8 + 4 unequal charges on the sphere S⁴ with the long-range repulsion −r

12 classical particles lie on the unit sphere in ℝ⁵: 8 of kind A with charge q = 1 and 4 of kind B with charge q = 10. A pair at chord distance r has the energy qq′ times −r. Enclose the lowest total energy E₀.

Bounds are rounded outwards (lower ones down, upper ones up). Unless stated otherwise, gaps come from the printed bounds.

With t = x·y = 1 − r²/2, two unit charges have f(t) = −(2 − 2t)^(1/2). The zonal polynomials of S⁴ are P₁ = t, P₂ = (5t² − 1)/4, P₃ = (7t³ − 3t)/4, P₄ = (21t⁴ − 14t² + 1)/8, … By the addition theorem, Σ_ij z_i z_j P_k(t_ij) ≥ 0 for any weights z.

First take z = q. Then any h = Σ c_k P_k ≤ f with c₁, c₂, … ≥ 0 gives E₀ ≥ [2304c₀ − 408h(1)]/2, as Σq = 48 and Σq² = 408. That is the Delsarte–Yudin problem for M = 96/17 ≈ 5.647 equal particles. If their low multipoles vanished, a particle's partners would have Σ t^j = M⟨t^j⟩ − 1, with the uniform average ⟨t^j⟩, that is −1, 0.1294, … The best h of degree m touches f at the nodes t of their Gauss or Radau rule, with weights w, and proves 204 Σ w f. The table uses the unrounded t and w.
m | t (w) | f(t) | lower bound
1 | −0.215 (4.65) | −1.559 | −1477.91

A single h touches f at the same t for all pairs, whatever their charges. Instead give pairs of the kinds a and b their own h_ab = c_ab + Σ G_k[a, b] P_k ≤ f. If the matrices G_k are positive semidefinite, each multipole term T_k = ½ Σ_ij q_i q_j G_k[a_i, a_j] P_k(t_ij) is nonnegative, and E is a constant plus Σ_pairs qq′(f − h_ab) + Σ T_k. A certificate of degree 3, checked in interval arithmetic, is
h_AA = −1.38275 + 0.7556 P₁ + 0.1964 P₂ + 0.0615 P₃
h_AB = −1.39918 + 0.6916 P₁ + 0.0623 P₂ − 0.0019 P₃
h_BB = −1.41983 + 0.6331 P₁ + 0.0198 P₂ + 0.0001 P₃
The G_k pass an exact positivity test, with determinants 6.0×10⁻⁵, 7.4×10⁻⁶, 2.5×10⁻⁶. The constant is qq′c_ab for each pair, less ½q² Σ_k G_k[a, a] for each particle:
E₀ ≥ 28 × (−1.38275) + 320 × (−1.39918) + 600 × (−1.41983) − 4 × 1.0135 − 200 × 0.653 = −1473.0066.

Semidefinite programs give the best certificates. The middle columns are the dual optimum's nearest shell with at least 0.05 partners, as t (partners), and are uncertified.
degree | A around A | A around B | B around B | lower bound | seconds
1 | 0.151 (7) | −0.057 (8) | −0.316 (3) | −1475.34 | 0.09
2 | 0.483 (5.12) | −0.044 (8) | −0.32 (3) | −1473.287 | 0.1
3 | 0.604 (5.36) | −0.079 (8) | −0.31 (3) | −1472.984 | 0.2
4 | 0.607 (5.42) | −0.082 (8) | −0.309 (3) | −1472.977 | 0.2
7 | 0.607 (5.42) | −0.082 (8) | −0.309 (3) | −1472.977 | 0.3
14 | 0.607 (5.42) | −0.082 (8) | −0.309 (3) | −1472.977 | 0.7

The best of 800 numerical descents has its nearest pairs in these ranges (up to four in a row).
pairs | t (partners) | energy of all such pairs
A around A | 0.71 (2), 0 (2), −0.71 (2), −1 (1) | −40.2187
A around B | 0 (8) | −452.5483
B around B | −0.33 (3) | −979.7959
So −1472.977 ≤ E₀ ≤ −1472.562. Relative to the correlation energy (the 172.4 saved over random positions), the gap is 3.1% with a single h of degree 1, and with matrices 1.6% at degree 1, 0.42% at 2, 0.24% at 3, 0.24% at 4, 0.24% at 7 and 0.24% at 14.

From unrounded values, the last gap comes from f − h on AB pairs (45%), T₄ (22%), f − h on AA pairs (18%), f − h on BB pairs (8%) and other terms, each no larger (7% in all). In the degree-14 certificate, the top eigenvectors of G₁, G₂, …, times the charges, weight a B 9.16, 3.17, −0.32, −0.96 times as much as an A, against the charge ratio 10.